Critical couplings of two, three and many bosons with the attraction (1/r + r)e^(−r)

In the 3D continuum (ħ = 1), N bosons have H = Σ pᵢ²/2 − gΣ v(rᵢⱼ), with v = (1/r + r)e^(−r). Let g(N) be the infimum of the g at which H takes negative values. Bound g(3), and compare with g(2).

Final and intermediate bounds are rounded outwards (lower ones down, upper ones up), with the terms of ⟨v⟩ rounded down and the closing ranges of g inwards. Gaps come from the printed bounds.

1. Reduction to a pair. Since Σ pᵢ² ≥ Σ (pᵢ − pⱼ)²/N, H is at least 2/N of a sum of two-body Hamiltonians with coupling Ng/2. So g(N) ≥ 2g(2)/N. As v ≥ 0, by Birman and Schwinger 1/g(2) is the largest eigenvalue of the s-wave kernel K = √v(r)·min(r, r′)·√v(r′) on r > 0. No eigenvalue is negative, so the largest lies between tr K²/tr K and √(tr K²) ≤ tr K.

2. The trace. tr K = ∫rv dr = 1 + 2 = 3, so g(2) ≥ 0.3333 and g(3) ≥ 2·0.3333/3 = 0.2222.

3. The trace of the square. tr K² = 2∫vI dr, where I = ∫₀ʳ s²v ds = 7 − (7 + 7r + 3r² + r³)e^(−r). The 1/r terms give ∫Σ c·e^(−ar)dr/r = −Σ c ln a, as Σc = 0. Collecting equal exponents, tr K² = 2(7 − 79/8 + 7·ln(2)) ≈ 3.9541. So 0.5028 ≤ 1/√(tr K²) ≤ g(2) ≤ tr K/tr K² ≤ 0.7588, and g(3) ≥ 2·0.5028/3 = 0.3352.

4. Three bosons. In exp(−(1/6)(r₁₂ + r₁₃ + r₂₃)), integrating out the third particle gives r₁₂ the density (8r²/189 + 8r³/567 + 8r⁴/5103)e^(−2r/3), so ⟨v⟩ ≥ 0.015238 + 0.006095 + 0.034133 + 0.026331 + 0.008777 = 0.090574. By parts, the kinetic energy for each pair is (1/6)⟨1/r⟩ = 5/126, and ⟨H⟩ < 0 once g⟨v⟩ exceeds it. So g(3) ≤ (5/126)/0.090574 ≤ 0.4382.

5. Many bosons. With all in e^(−0.4r), r₁₂ has the density (0.032r² + 0.0256r³ + 64r⁴/9375)e^(−0.8r), so ⟨v⟩ ≥ 0.009876 + 0.008779 + 0.022191 + 0.032515 + 0.024085 = 0.097446. The relative kinetic energy is 0.08(N − 1), against gN(N − 1)⟨v⟩/2. So N·g(N) ≤ 0.16/0.097446 ≤ 1.642, while step 1 gives N·g(N) ≥ 1.0056.

Result: 0.3352 ≤ g(3) ≤ 0.4382. Relative to the lower bound on g(2), 0.5028, the gaps are 43.0% (trace) and 20.5% (trace of the square). For 0.4382 < g < 0.5028, three bind and two don't. For 0.3284 < g < 0.3352, five have negative energy and three don't. Numerically g(2) ≈ 0.5179 (uncertified).

Second case. N bosons have H = Σ pᵢ²/2 − gΣ v(rᵢⱼ), with v = (1/r + 2r)e^(−r).

1. Reduction to a pair. As in the last case.

2. The trace. tr K = ∫rv dr = 1 + 4 = 5, so g(2) ≥ 0.2 and g(3) ≥ 2·0.2/3 = 2/15 ≥ 0.1333.

3. The trace of the square. tr K² = 2∫vI dr, where I = ∫₀ʳ s²v ds = 13 − (13 + 13r + 6r² + 2r³)e^(−r). Collecting equal exponents, tr K² = 2(26 − 29 + 13·ln(2)) ≈ 12.022. So 0.2884 ≤ 1/√(tr K²) ≤ g(2) ≤ tr K/tr K² ≤ 0.4160, and g(3) ≥ 2·0.2884/3 = 721/3750 ≥ 0.1922.

4. Three bosons. In exp(−(1/8)(r₁₂ + r₁₃ + r₂₃)), integrating out the third particle gives r₁₂ the density (r²/56 + r³/224 + r⁴/2688)e^(−r/2), so ⟨v⟩ ≥ 0.007936 + 0.002645 + 0.042768 + 0.028218 + 0.007838 = 0.089405. By parts, the kinetic energy for each pair is (1/8)⟨1/r⟩ = 5/224, and ⟨H⟩ < 0 once g⟨v⟩ exceeds it. So g(3) ≤ (5/224)/0.089405 ≤ 0.2497.

5. Many bosons. With all in e^(−r/3), r₁₂ has the density (r²/54 + r³/81 + 2r⁴/729)e^(−2r/3), so ⟨v⟩ ≥ 0.00666 + 0.00533 + 0.03093 + 0.04608 + 0.03072 = 0.11972. The relative kinetic energy is (1/18)(N − 1), against gN(N − 1)⟨v⟩/2. So N·g(N) ≤ (1/9)/0.11972 ≤ 0.9281, while step 1 gives N·g(N) ≥ 0.5768.

Result: 0.1922 ≤ g(3) ≤ 0.2497. Relative to the lower bound on g(2), 0.2884, the gaps are 40.4% (trace) and 19.9% (trace of the square). For 0.2497 < g < 0.2884, three bind and two don't. For 0.1857 < g < 0.1922, five have negative energy and three don't. Numerically g(2) ≈ 0.2949 (uncertified).

Third case. N bosons have H = Σ pᵢ²/2 − gΣ v(rᵢⱼ), with v = (1/r + 3r)e^(−r).

1. Reduction to a pair. As in the last case.

2. The trace. tr K = ∫rv dr = 1 + 6 = 7, so g(2) ≥ 0.1428 and g(3) ≥ 2·0.1428/3 = 0.0952.

3. The trace of the square. tr K² = 2∫vI dr, where I = ∫₀ʳ s²v ds = 19 − (19 + 19r + 9r² + 3r³)e^(−r). Collecting equal exponents, tr K² = 2(57 − 463/8 + 19·ln(2)) ≈ 24.590. So 0.2016 ≤ 1/√(tr K²) ≤ g(2) ≤ tr K/tr K² ≤ 0.2847, and g(3) ≥ 2·0.2016/3 = 0.1344.

4. Three bosons. In exp(−(1/8)(r₁₂ + r₁₃ + r₂₃)), integrating out the third particle gives r₁₂ the density (r²/56 + r³/224 + r⁴/2688)e^(−r/2), so ⟨v⟩ ≥ 0.00793 + 0.00264 + 0.06393 + 0.04232 + 0.01175 = 0.12857. By parts, the kinetic energy for each pair is (1/8)⟨1/r⟩ = 5/224, and ⟨H⟩ < 0 once g⟨v⟩ exceeds it. So g(3) ≤ (5/224)/0.12857 ≤ 0.1737.

5. Many bosons. With all in e^(−r/3), r₁₂ has the density (r²/54 + r³/81 + 2r⁴/729)e^(−2r/3), so ⟨v⟩ ≥ 0.00666 + 0.00533 + 0.04533 + 0.06912 + 0.04608 = 0.17252. The relative kinetic energy is (1/18)(N − 1), against gN(N − 1)⟨v⟩/2. So N·g(N) ≤ (1/9)/0.17252 ≤ 0.6441, while step 1 gives N·g(N) ≥ 0.4032.

Result: 0.1344 ≤ g(3) ≤ 0.1737. Relative to the lower bound on g(2), 0.2016, the gaps are 38.9% (trace) and 19.5% (trace of the square). For 0.1737 < g < 0.2016, three bind and two don't. For 0.1289 < g < 0.1344, five have negative energy and three don't. Numerically g(2) ≈ 0.2057 (uncertified).